The scattering parameter of the finite-range potential 1 − r + r² in the d wave, bounded by its Born series

In the continuum in three dimensions, H = −∇² + g v(r) (ħ = 1, mass ½), with v(r) = 1 − r + r² for r < 1 and v = 0 beyond. At zero energy and ℓ = 2 the radial function R approaches r² − a/r³. How tightly do N Born terms confine a at g = −21 and g = 150, and what changes with ℓ = 3?

Bounds are rounded outwards (lower ones down, upper ones up), as is the limit on the eigenvalues x, but coefficients in formulas go to the nearest. Percentages, except shares of μ, come from the printed numbers.

Expand R/r² = Σ(−g)ⁿfₙ from the free solution f₀ = 1. Later orders are bounded and solve −fₙ₊₁″ − 6fₙ₊₁′/r = v fₙ with fₙ₊₁′(1) = −5fₙ₊₁(1). Then a = m₀g − m₁g² + m₂g³ − …, with mₙ = fₙ₊₁(1).

v f₀ = 1 − r + r²
f₁ = 1/12 − r²/14 + r³/24 − r⁴/36
m₀ = 13/504 ≈ 0.02579365
v f₁ = 1/12 − r/12 + r²/84 + 19r³/168 − 71r⁴/504 + 5r⁵/72 − r⁶/36
f₂ = 97/21600 − r²/168 + r³/288 − r⁴/3024 − 19r⁵/8400 + 71r⁶/33264 − 5r⁷/6048 + r⁸/3744
m₁ = 10733/10810800 ≈ 0.0009928035
v f₂ = 97/21600 − 97r/21600 − 221r²/151200 + 19r³/2016 − 59r⁴/6048 + 233r⁵/151200 + 161r⁶/39600 − 1241r⁷/237600 + 349r⁸/108108 − 43r⁹/39312 + r¹⁰/3744
f₃ = 102607/495331200 − 97r²/302400 + 97r³/518400 + 221r⁴/5443200 − 19r⁵/100800 + 59r⁶/399168 − 233r⁷/12700800 − 161r⁸/4118400 + 1241r⁹/29937600 − 349r¹⁰/16216200 + 43r¹¹/6918912 − r¹²/763776
m₂ = 2077/50893920 ≈ 0.00004081038
m₃ ≈ 1.705682×10⁻⁶, m₄ ≈ 7.163303×10⁻⁸, m₅ ≈ 3.012780×10⁻⁹, m₆ ≈ 1.267716×10⁻¹⁰

These are moments of a positive measure μ on the eigenvalues x of the Birman–Schwinger kernel K = √v (−∇²)⁻¹ √v, and a = ∫ g dμ/(1 + gx). Here Tr K = 1/12 ≈ 0.083333 and Tr K² = 11/5400 ≈ 0.0020370, which exceeds each x², so 0 < x < 1/22. For g > −22, Jensen's inequality for dμ shows that (13g/504)/(1 + 10733g/278850) is below a for repulsion and above it for attraction. For x dμ it gives a ≤ 13g/504 − 0.000992803g²/(1 + 0.0411062g). For (1 − 22x)dμ, whose mean is (m₁ − 22m₂)/(m₀ − 22m₁) = 78547/3268386, it gives a ≥ 0.00838547g/(1 + 78547g/3268386) + 0.0174082g/(1 + g/22). With m₀m₂ − m₁² ≈ 6.6990×10⁻⁸, m₀m₃ − m₁m₂ ≈ 3.4791×10⁻⁹ and m₁m₃ − m₂² ≈ 2.7920×10⁻¹¹, the two-point Gauss rule sharpens the first formula to (13g/504 + 0.000346777g²)/(1 + 0.0519345g + 0.000416784g²). Decimals are shown rounded, while these formulas, the Born sums and the bounds use unrounded ones. The tables use such rules for N moments, fixing nodes at the ends of the range as needed (Radau, Lobatto), and gaps are relative to a as found by direct integration.

At g = −21 the sector has no bound state, since 21 < 22:
N | Born sum | lower | upper | gap
1 | −0.5417 | −11.92 | −0.54 | 271%
2 | −0.9795 | −10.18 | −2.82 | 175%
3 | −1.357 | −8.40 | −3.74 | 111%
4 | −1.689 | −6.96 | −4.172 | 66%
5 | −1.982 | −4.71 | −4.2013 | 12%
6 | −2.240 | −4.274 | −4.20521 | 1.6%
7 | −2.468 | −4.2083 | −4.205356 | 0.070%
Direct integration (uncertified) gives −4.205367, so the four-term sum misses by 60% and the Gauss rule by 0.79%.

At g = 150 the series diverges, its radius being below m₀/m₁ ≈ 25.98:
N | Born sum | lower | upper | gap
1 | 3.869 | 0.494 | 3.87 | 519%
2 | −18.47 | 0.571 | 1.012 | 68%
3 | 119.3 | 0.607 | 0.752 | 22%
4 | −744.2 | 0.6424 | 0.711 | 11%
5 | 4695 | 0.6442 | 0.6544 | 1.6%
6 | −29620 | 0.64952 | 0.6534 | 0.60%
7 | 187000 | 0.64960 | 0.65011 | 0.078%
Direct integration (uncertified) gives 0.64995, so the upper bound has 89% of the slack at N = 4. The hard sphere's a ≤ 1 beats the upper bound up to N = 2.

With ℓ = 3, R approaches r³ − a/r⁴, R/r³ = Σ(−g)ⁿfₙ, f₀ = 1 and −fₙ₊₁″ − 8fₙ₊₁′/r = v fₙ with fₙ₊₁′(1) = −7fₙ₊₁(1):
v f₀ = 1 − r + r²
f₁ = 5/84 − r²/18 + r³/30 − r⁴/44
m₀ = 101/6930 ≈ 0.01457431
v f₁ = 5/84 − 5r/84 + r²/252 + 4r³/45 − 221r⁴/1980 + 37r⁵/660 − r⁶/44
f₂ = 25373/11642400 − 5r²/1512 + r³/504 − r⁴/11088 − r⁵/675 + 17r⁶/11880 − 37r⁷/64680 + r⁸/5280
m₁ = 97/291060 ≈ 0.0003332646
m₂ ≈ 8.291340×10⁻⁶, m₃ ≈ 2.113635×10⁻⁷
Now Tr K = 5/84 ≈ 0.059524 and Tr K² = 1187/1455300 ≈ 0.00081564, so 0 < x < 1/35. For g > −35, 0.00603729g/(1 + 0.0147996g) + 0.00853702g/(1 + g/35) ≤ a ≤ 101g/6930 − (97g²/291060)/(1 + 0.0248791g). At g = −21 that is −0.633 ≤ a ≤ −0.6138, around the integrated −0.61932, a gap of 3.1% instead of 111%. The Gauss rule (101g/6930 + 0.000139760g²)/(1 + 0.0324560g + 0.000173258g²) gives a ≤ −0.61906. Numerically, the largest x is 1/38.74 instead of 1/23.76, and its share of μ 84% instead of 88%.